Is there a complete gap above band 4 of a tetragonal lattice with space group P4₂/ncm?

An atom in the infinite continuum has H = −∇² + V with

V = 6 cos x cos y cos z − 2 (sin x sin 2z + sin y sin 2z).

The coordinates are the phases bᵢ·r of the cell's reciprocal basis, so ∇² = ∂x² + ∂y² + 0.75∂z², with energies in units of ħ²b₁²/2m. Reciprocal vectors G = (h, j, l) have integer entries, and |G|² = h² + j² + 0.75l². Bound Δ = min E₅(k) − max E₄(k), over the whole Brillouin zone of the primitive cell.

Bounds are rounded outwards (lower ones down, upper ones up), and squared distances are rounded up. Percentages and bounds on Δ come from the printed numbers, unless marked “before rounding” or “by slope”.

Term by term V ≥ −(6×1 + 2×2) = −10, and subdividing the cell proves V ≥ v = −6.01. Treated as separate oscillators (uncertified), the wells give Δ ≈ 0.77.

well at (in units of π) | per primitive cell | V | curvatures κ | quanta √(2κ) | lowest level
(0, 0, 1) | 4 | −6.00 | 0.294, 6.00, 10.2 | 0.767, 3.46, 4.52 | −1.63

Symmetry and time reversal leave 1/16 of the zone, a polyhedron with corners Γ = (0, 0, 0), Z = (0, 0, 1/2), X = (1/2, 0, 0), R = (1/2, 0, 1/2), M = (1/2, 1/2, 0) and A = (1/2, 1/2, 1/2), where |k|² ≤ 11/16. Plane waves up to a cutoff give upper bounds. On the rest H(k) ≥ d(G) = (|G| − |k|max)² − 6.01. If every d exceeds −0.4, subtracting Σ V|G⟩⟨G|V/(d + 0.4) over them (Schur) gives a lower matrix, whose levels below −0.4 are lower bounds at every k. Where a coarse search puts the edges, the two matrices give:

G² up to | waves | least d | E₄ at Z | E₅ at Γ
3 | 29 | (√4 − 0.829)² − 6.01 ≈ −4.6 | ≤ −0.741, no lower bound | ≤ 0.018, no lower bound
5.75 | 81 | (√6.75 − 0.829)² − 6.01 ≈ −2.9 | ≤ −1.506, no lower bound | ≤ −0.534, no lower bound
9.75 | 147 | (√10 − 0.829)² − 6.01 ≈ −0.6 | ≤ −1.688, no lower bound | ≤ −0.761, no lower bound
14.75 | 277 | (√15.75 − 0.829)² − 6.01 ≈ 3.8 | [−1.789, −1.745] | [−0.828, −0.793]
20 | 455 | (√20.75 − 0.829)² − 6.01 ≈ 7.9 | [−1.7609, −1.7568] | [−0.8061, −0.8029]

With 455 waves, the symmetry points and corners show that Δ ≤ −0.802 + 1.761 = 0.959:

k | levels for V = 0 | lower bands, roughly | E₄ | E₅
Γ | 0, 3/4 (×2), 1 (×4) | −1.95, −1.84, −1.76 | [−1.761, −1.757] | [−0.807, −0.802]
Z | 3/16 (×2), 19/16 (×8) | −1.90, −1.90, −1.76 | [−1.761, −1.756] | [−0.748, −0.743]
X | 1/4 (×2), 1 (×4) | −1.86, −1.86, −1.80 | [−1.806, −1.801] | [−0.585, −0.577]
R | 7/16 (×4), 23/16 (×8) | −1.83, −1.83, −1.83 | [−1.838, −1.831] | [−0.536, −0.527]
M | 1/2 (×4), 5/4 (×8) | −1.86, −1.86, −1.79 | [−1.798, −1.793] | [−0.748, −0.740]
A | 11/16 (×8) | −1.86, −1.86, −1.79 | [−1.798, −1.791] | [−0.755, −0.746]

In between, use that H(k) − |k|² is affine in k. Cut the domain into eight cells and freeze the four lowest states of each centre. Their top Ritz value is at least E₄ and convex in k, so the corners prove E₄ ≤ −1.599:

corners (worst 6 cells) | top Ritz value there
Γ, X, R, (1/4, 1/4, 1/4) | −1.599, −1.731, −1.697, −1.718
Γ, Z, R, (1/4, 1/4, 1/4) | −1.628, −1.672, −1.671, −1.726
(1/4, 1/4, 1/4), X, R, A | −1.719, −1.681, −1.753, −1.645
Γ, X, (1/4, 1/4, 0), (1/4, 1/4, 1/4) | −1.649, −1.704, −1.752, −1.729
(1/4, 1/4, 1/4), Z, R, (1/4, 1/4, 1/2) | −1.728, −1.650, −1.725, −1.751
(1/4, 1/4, 1/4), X, M, A | −1.732, −1.654, −1.713, −1.666

For E₅, cut the domain afresh, and in each cell add to the lower matrix a large multiple of the projector on the centre's four lowest states. That has rank four, so the least eigenvalue μ is still at most E₅. For any point c, μ − |k − c|² is concave in k, so its least value at the corners bounds the whole cell. With rounded entries this gives E₅ ≥ −0.895:

corners (worst 6 cells) | μ there | c | squared distance to c | least difference
Γ, Z, R, (1/4, 1/4, 1/4) | −0.871, −0.789, −0.626, −0.766 | (0.09, 0, 0.14) | 0.023, 0.106, 0.266, 0.098 | −0.895
Γ, X, R, (1/4, 1/4, 1/4) | −0.863, −0.630, −0.624, −0.788 | (0.11, 0, 0.11) | 0.022, 0.162, 0.267, 0.097 | −0.891
(1/4, 1/4, 1/4), X, R, A | −0.787, −0.654, −0.587, −0.831 | (0.5, 0.35, 0.35) | 0.080, 0.215, 0.140, 0.040 | −0.871
(1/4, 1/4, 1/4), X, M, A | −0.766, −0.645, −0.790, −0.817 | (0.5, 0.4, 0.29) | 0.087, 0.224, 0.074, 0.044 | −0.869
Γ, X, (1/4, 1/4, 0), (1/4, 1/4, 1/4) | −0.843, −0.622, −0.771, −0.777 | (0.08, 0.08, 0.08) | 0.018, 0.188, 0.063, 0.080 | −0.861
(1/4, 1/4, 1/4), (1/4, 1/4, 1/2), R, A | −0.775, −0.760, −0.596, −0.822 | (0.41, 0.41, 0.41) | 0.071, 0.058, 0.183, 0.023 | −0.846

Conversely, E₄ ≥ −1.7605 at Γ and E₅ ≤ −0.8029 there too, so Δ ≤ 0.9576. The slack is the distance to that, as a share of its size. Now bisect the worst cell repeatedly, each half keeping its parent's bound if that is better. Here the corner values and distances aren't rounded. For comparison, the last column uses only that √(E + 6.01) has slope at most 1 in k, with at least as many cells.

cells | max E₄ ≤ | min E₅ ≥ | Δ ≥ | slack | time | Δ ≥, by slope
3 + 3 | −1.525 | −1.070 | 0.455 | 52% | 0.4 s | −3.003
8 + 8 | −1.599 | −0.893 | 0.706 | 26% | 1.2 s | −2.096
40 + 40 | −1.711 | −0.816 | 0.895 | 6.5% | 6.2 s | −0.913
200 + 200 | −1.749 | −0.807 | 0.942 | 1.6% | 49 s | −0.006
800 + 200 | −1.7565 | −0.8061 | 0.9504 | 0.75% | 68 s | 0.393

So 0.9504 ≤ Δ ≤ 0.9576, and the gap is complete. Before rounding, the cutoff's uncertainty in the two levels behind the upper bound makes up 84% of this interval. The cells that could still hold the edges are too spread out to locate them. The oscillator estimate is about 0.80 to 0.81 times the gap.

The same proof at other depths gives:

V scaled by | max E₄ | min E₅ | Δ
0.25 | [0.682, 0.684] | [0.653, 0.655] | [−0.031, −0.027]
0.5 | [−0.021, −0.015] | [0.329, 0.332] | [0.344, 0.353]
0.75 | [−0.847, −0.841] | [−0.169, −0.167] | [0.672, 0.680]
1 | [−1.7605, −1.7565] | [−0.8061, −0.8029] | [0.9504, 0.9576]

The gap opens between 0.25 and 0.5 times this depth.